Making a bootstrap see the offset charge of a loop of three Josephson junctions

Superconducting islands 1 and 2 and the ground, 0, are joined by the junctions 1–0, 1–2 and 2–0. A junction of the default area, 1, has capacitance C and Josephson energy 1, in units of e²/2C. H = 4(n − g)ᵀc⁻¹(n − g) + V, where c is the capacitance matrix in units of C, nⱼ = −i ∂/∂φⱼ counts Cooper pairs, with no cut-off, the offset charges are g = (0.5, 0.75), and
  V = −cos φ₁ − cos φ₂ − cos(φ₁ − φ₂).
Bound the ground energy E₀.

Bounds, including those on the charging energy, ε and the shift, are rounded outwards (lower ones down, upper ones up). Gaps and percentages come from the printed numbers.

Here c = [2, −1; −1, 2], so the charging energy at g = 0 is (8n₁² + 8n₁n₂ + 8n₂²)/3. With the offsets it is (16n₁² + 16n₁n₂ + 16n₂² − 28n₁ − 32n₂ + 19)/6. With uⱼ = exp(iφⱼ), n − g has the same commutators as n, so squares alone can't prove more than the ground energy at g = 0. But charges are integers, which makes each of these products P nonnegative:
  n₁(n₁ − 1), n₂(n₂ − 1), (n₁ + n₂ − 1)(n₁ + n₂ − 2), (n₁ − n₂)(n₁ − n₂ + 1)

Subtracting
  0.9n₁(n₁ − 1)
leaves the charging energy (53n₁² + 80n₁n₂ + 80n₂² − 113n₁ − 160n₂ + 95)/30, which is at least 0.225 for all real n. Its offset can only raise the energy, so E₀ ≥ 0.225 + min ε, where ε is the local energy of any exp F under (53n₁² + 80n₁n₂ + 80n₂²)/30 + V. Take
  F = 0.4 cos φ₁ + 0.24 cos φ₂ + 0.4 cos(φ₁ − φ₂)
  ∂₁F = −0.4 sin φ₁ − 0.4 sin(φ₁ − φ₂)
  ∂₂F = −0.24 sin φ₂ + 0.4 sin(φ₁ − φ₂)
  ε = (−674 − 790 cos φ₁ − 805 cos φ₂ + 265 cos 2φ₁ + 240 cos(φ₁ + φ₂) − 790 cos(φ₁ − φ₂) + 144 cos 2φ₂ + 130 cos(2φ₁ − φ₂) + 240 cos(φ₁ − 2φ₂) + 265 cos(2φ₁ − 2φ₂))/1875
A sum of squares proves ε ≥ −1.19, so E₀ ≥ −0.965. On the charge states (0, 0), (0, 1), (0, 2), (1, 0), (1, 1),
  H = [19/6, −0.5, 0, −0.5, 0; −0.5, 0.5, −0.5, −0.5, −0.5; 0, −0.5, 19/6, 0, −0.5; −0.5, −0.5, 0, 7/6, −0.5; 0, −0.5, −0.5, −0.5, 7/6],
and the vector (0.23, 1, 0.23, 0.61, 0.61) gives E₀ ≤ −0.34.

Level L imposes ⟨O†O⟩ ≥ 0 on products of up to L of V's exponentials, or up to L − 1 and one charge, and ⟨O†PO⟩ ≥ 0 on products of up to L − 1. The duals are checked exactly. The gap is the distance to the best upper bound, relative to the shift E₀(g) − E₀(0) ≈ 0.164.

L | free moments | lower bound without P | with P | gap | seconds
1 | 20 | −1.02 | −0.96 | 2.7 | 0.02
2 | 98 | −0.7102 | −0.5551 | 0.22 | 0.3
3 | 248 | −0.6832 | −0.5208 | 0.015 | 5

A trial state with all |nⱼ| ≤ 15 gives E₀ ≤ −0.5183. At g = 0, the last bound without P and a similar trial state put E₀(0) in [−0.6832, −0.6821], so the shift lies in [0.1613, 0.1649]. At level 2 the heaviest term with P is about 1.0 O†PO, with P = n₁(n₁ − 1) and O ≈ 1 − 0.1u₁ − 0.1u₁⁻¹ − 0.1u₁u₂⁻¹ − 0.1u₁⁻¹u₂, rounded to tenths and without any smaller terms.

kept at level 2 (selected cases) | lower bound | part of the full gain
no P | −0.7102 | 0%
only ⟨P⟩ ≥ 0 | −0.6845 | 16.6%
only single islands' P | −0.5777 | 85.4%
only P = n₁(n₁ − 1) | −0.5936 | 75.2%
only P = n₂(n₂ − 1) | −0.6652 | 29.0%
only P = (n₁ + n₂ − 1)(n₁ + n₂ − 2) | −0.6652 | 29.0%
everything | −0.5551 | 100%

The last optimum without P has ⟨n⟩ = g, and its least ⟨P⟩ is ⟨n₁(n₁ − 1)⟩ = −0.083, which no integer charge allows.

As the first offset varies, with the products P shifted to follow it:

g₁ | E₀, from level 2 and a trial state
0 | [−0.649, −0.607]
0.2 | [−0.660, −0.618]
0.4 | [−0.596, −0.555]
0.6 | [−0.531, −0.498]
0.8 | [−0.575, −0.535]